Consistent marginals for the spin-1 XXZ J₁–J₃ chain with a three-spin term

Each site n ∈ ℤ has a spin Sₙ of length 1 (ħ = 1), and

H = Σₙ [SˣₙSˣₙ₊₁ + SʸₙSʸₙ₊₁ − 0.5 SᶻₙSᶻₙ₊₁ + 0.5 (SˣₙSˣₙ₊₃ + SʸₙSʸₙ₊₃ + SˣₙSᶻₙ₊₁Sˣₙ₊₂ + SʸₙSᶻₙ₊₁Sʸₙ₊₂) − 0.25 SᶻₙSᶻₙ₊₃].

Bound the ground-state energy per site, e, by requiring a cluster's density matrix to look translation invariant.

Gaps and percentages come from the printed, rounded numbers, unless stated otherwise.

On S₁…S₄, sharing each term equally among its copies gives

K = (1/3) (Sˣ₁Sˣ₂ + Sʸ₁Sʸ₂ + Sˣ₂Sˣ₃ + Sʸ₂Sʸ₃ + Sˣ₃Sˣ₄ + Sʸ₃Sʸ₄) − (1/6) (Sᶻ₁Sᶻ₂ + Sᶻ₂Sᶻ₃ + Sᶻ₃Sᶻ₄) + (1/2) (Sˣ₁Sˣ₄ + Sʸ₁Sʸ₄) − (1/4) Sᶻ₁Sᶻ₄ + (1/4) (Sˣ₁Sᶻ₂Sˣ₃ + Sʸ₁Sᶻ₂Sʸ₃ + Sˣ₂Sᶻ₃Sˣ₄ + Sʸ₂Sᶻ₃Sʸ₄),

whose translates add up to H. The lowest sectors of K begin at −1.711 for total Sᶻ = −2 (10 states), −1.8018 for −1 (16) and −1.686 for 0 (19). So e ≥ −1.8018 (bounds are verified and rounded outwards). Averaged over translations, the true state has the same reduced density matrix (marginal) on S₁S₂S₃ and S₂S₃S₄, and minimizing ⟨K⟩ under that condition raises the bound to −1.7448. To see what matters, each row below requires one more operator to have the same mean on all its copies in the cluster. Each was picked for its gain and simplicity, from up to 13 tried at that step.

operator | copies' means in the previous optimal density matrix | e ≥ | part of the full gain so far
Sᶻₙ | −0.08, −0.42, −0.42, −0.08 | −1.7493 | 92%
(Sᶻₙ)²(Sᶻₙ₊₁)² | 0.243, 0.278, 0.243 | −1.7452 | 99%

The multipliers of these conditions add terms that cancel between translates. Rounded, they give the certificate

K′ = 0.35 (Sˣ₁Sˣ₂ + Sʸ₁Sʸ₂) + 0.3 (Sˣ₂Sˣ₃ + Sʸ₂Sʸ₃) + 0.35 (Sˣ₃Sˣ₄ + Sʸ₃Sʸ₄) − 0.15 Sᶻ₁Sᶻ₂ − 0.2 Sᶻ₂Sᶻ₃ − 0.15 Sᶻ₃Sᶻ₄ + 0.5 (Sˣ₁Sˣ₄ + Sʸ₁Sʸ₄) − 0.25 Sᶻ₁Sᶻ₄ + 0.25 (Sˣ₁Sᶻ₂Sˣ₃ + Sʸ₁Sᶻ₂Sʸ₃) + 0.25 (Sˣ₂Sᶻ₃Sˣ₄ + Sʸ₂Sᶻ₃Sʸ₄) + 0.15 Sᶻ₁ − 0.15 Sᶻ₂ − 0.15 Sᶻ₃ + 0.15 Sᶻ₄ − 0.1 (Sᶻ₁)²(Sᶻ₂)² + 0.2 (Sᶻ₂)²(Sᶻ₃)² − 0.1 (Sᶻ₃)²(Sᶻ₄)².

The lowest sectors of K′ begin at −1.696 for total Sᶻ = −2, −1.744905 for −1 and −1.629 for 0. So e ≥ −1.7450. This beats the last row, because rounding has also made the shares of SˣₙSˣₙ₊₁ + SʸₙSʸₙ₊₁ and SᶻₙSᶻₙ₊₁ unequal. The full −1.7448 uses all the conditions, in a separate certificate.

On S₁…S₅, equal shares give −1.7197, and equal marginals on S₁…S₄ and S₂…S₅ give −1.6941.

operator | copies' means in the previous optimal density matrix | e ≥ | part of the full gain so far | lost if only this row is dropped (from unrounded values)
Sᶻₙ | −0.06, −0.25, −0.38, −0.25, −0.06 | −1.6965 | 91% | 10%
(Sᶻₙ)² | 0.513, 0.529, 0.535, 0.529, 0.513 | −1.6959 | 93% | 3%
SᶻₙSᶻₙ₊₂ | 0.013, 0.028, 0.013 | −1.6953 | 95% | 0.9%
SˣₙSᶻₙ₊₁Sˣₙ₊₂ + SʸₙSᶻₙ₊₁Sʸₙ₊₂ | −0.405, −0.399, −0.405 | −1.6952 | 96% | 1%
(Sₙ·Sₙ₊₁)² | 1.996, 2.019, 2.019, 1.996 | −1.6950 | 96% | 0.9%

Rounded, the multipliers of these conditions give

K″ = 0.25 (Sˣ₁Sˣ₂ + Sʸ₁Sʸ₂) + 0.25 (Sˣ₂Sˣ₃ + Sʸ₂Sʸ₃) + 0.25 (Sˣ₃Sˣ₄ + Sʸ₃Sʸ₄) + 0.25 (Sˣ₄Sˣ₅ + Sʸ₄Sʸ₅) − 0.1 Sᶻ₁Sᶻ₂ − 0.15 Sᶻ₂Sᶻ₃ − 0.15 Sᶻ₃Sᶻ₄ − 0.1 Sᶻ₄Sᶻ₅ + 0.25 (Sˣ₁Sˣ₄ + Sʸ₁Sʸ₄) + 0.25 (Sˣ₂Sˣ₅ + Sʸ₂Sʸ₅) − 0.125 Sᶻ₁Sᶻ₄ − 0.125 Sᶻ₂Sᶻ₅ + 0.15 (Sˣ₁Sᶻ₂Sˣ₃ + Sʸ₁Sᶻ₂Sʸ₃) + 0.2 (Sˣ₂Sᶻ₃Sˣ₄ + Sʸ₂Sᶻ₃Sʸ₄) + 0.15 (Sˣ₃Sᶻ₄Sˣ₅ + Sʸ₃Sᶻ₄Sʸ₅) + 0.05 Sᶻ₁ + 0.05 Sᶻ₂ − 0.2 Sᶻ₃ + 0.05 Sᶻ₄ + 0.05 Sᶻ₅ − 0.05 (Sᶻ₁)² + 0.05 (Sᶻ₂)² + 0.05 (Sᶻ₄)² − 0.05 (Sᶻ₅)² − 0.05 Sᶻ₁Sᶻ₃ + 0.1 Sᶻ₂Sᶻ₄ − 0.05 Sᶻ₃Sᶻ₅.

The multiplier of (Sₙ·Sₙ₊₁)² rounds to zero. The lowest sectors of K″ begin at −1.69578 for total Sᶻ = −2, −1.69651 for −1 and −1.612 for 0. So e ≥ −1.6966. The last row's −1.6950 uses the multipliers before rounding, and the full −1.6941 uses all the conditions, in separate certificates.

Matrix-product states of bond dimension χ give e ≤ −1.618 (χ = 2), −1.625 (χ = 4), −1.626 (χ = 8) and −1.627 (χ = 16 to 32). The best product state found has −1.5705, so the correlation energy is about 0.0565. The table's three lower bounds impose no condition, equal means for the terms of H, and equal marginals. The gap from the third to −1.627 is given relative to the correlation energy.

cluster | states | no condition | terms of H | marginals | gap | time
S₁…S₄ | 81 | −1.8018 | −1.794 | −1.7448 | 208% | 0.4 s
S₁…S₅ | 243 | −1.7197 | −1.711 | −1.6941 | 119% | 0.3 s

Hence −1.6941 ≤ e ≤ −1.627. The lower bound comes from the marginals on S₁…S₅, by a separate certificate that is not printed. On S₁…S₅, operators outside H close 20% of the gap left at −1.711.

uncertified mean | optimum on 4 spins | on 5 | trial state
SˣₙSˣₙ₊₁ + SʸₙSʸₙ₊₁ | −1.088 | −1.005 | −0.991
SᶻₙSᶻₙ₊₁ | −0.097 | −0.013 | 0.0003
SˣₙSˣₙ₊₃ + SʸₙSʸₙ₊₃ | −1.088 | −0.972 | −0.921
SᶻₙSᶻₙ₊₃ | −0.097 | 0.021 | 0.050
SˣₙSᶻₙ₊₁Sˣₙ₊₂ + SʸₙSᶻₙ₊₁Sʸₙ₊₂ | −0.371 | −0.407 | −0.327
Sᶻₙ | −0.250 | −0.320 | −0.285
(Sᶻₙ)²(Sᶻₙ₊₁)² | 0.243 | 0.270 | 0.273

The optimum has entropy under 0.01 bits on S₁…S₄ but 1.40 on S₁S₂S₃, a drop that no translation-invariant state can have. On S₁…S₅ the drop is 0.63 bits.

With coefficient g on O = SˣₙSᶻₙ₊₁Sˣₙ₊₂ + SʸₙSᶻₙ₊₁Sʸₙ₊₂, equal marginals within S₁…S₅ and freshly optimized trial states with χ ≤ 16 give:

g | e ≥ | e ≤ | product state | gap | ⟨O⟩ at the optimum | in the trial state
0.25 | −1.622 | −1.559 | −1.520 | 162% | −0.277 | −0.204
0.5 | −1.6941 | −1.627 | −1.5705 | 119% | −0.407 | −0.327
0.75 | −1.815 | −1.717 | −1.639 | 126% | −0.490 | −0.390
1 | −1.938 | −1.819 | −1.717 | 117% | −0.494 | −0.424
1.5 | −2.187 | −2.041 | −1.887 | 95% | −0.500 | −0.458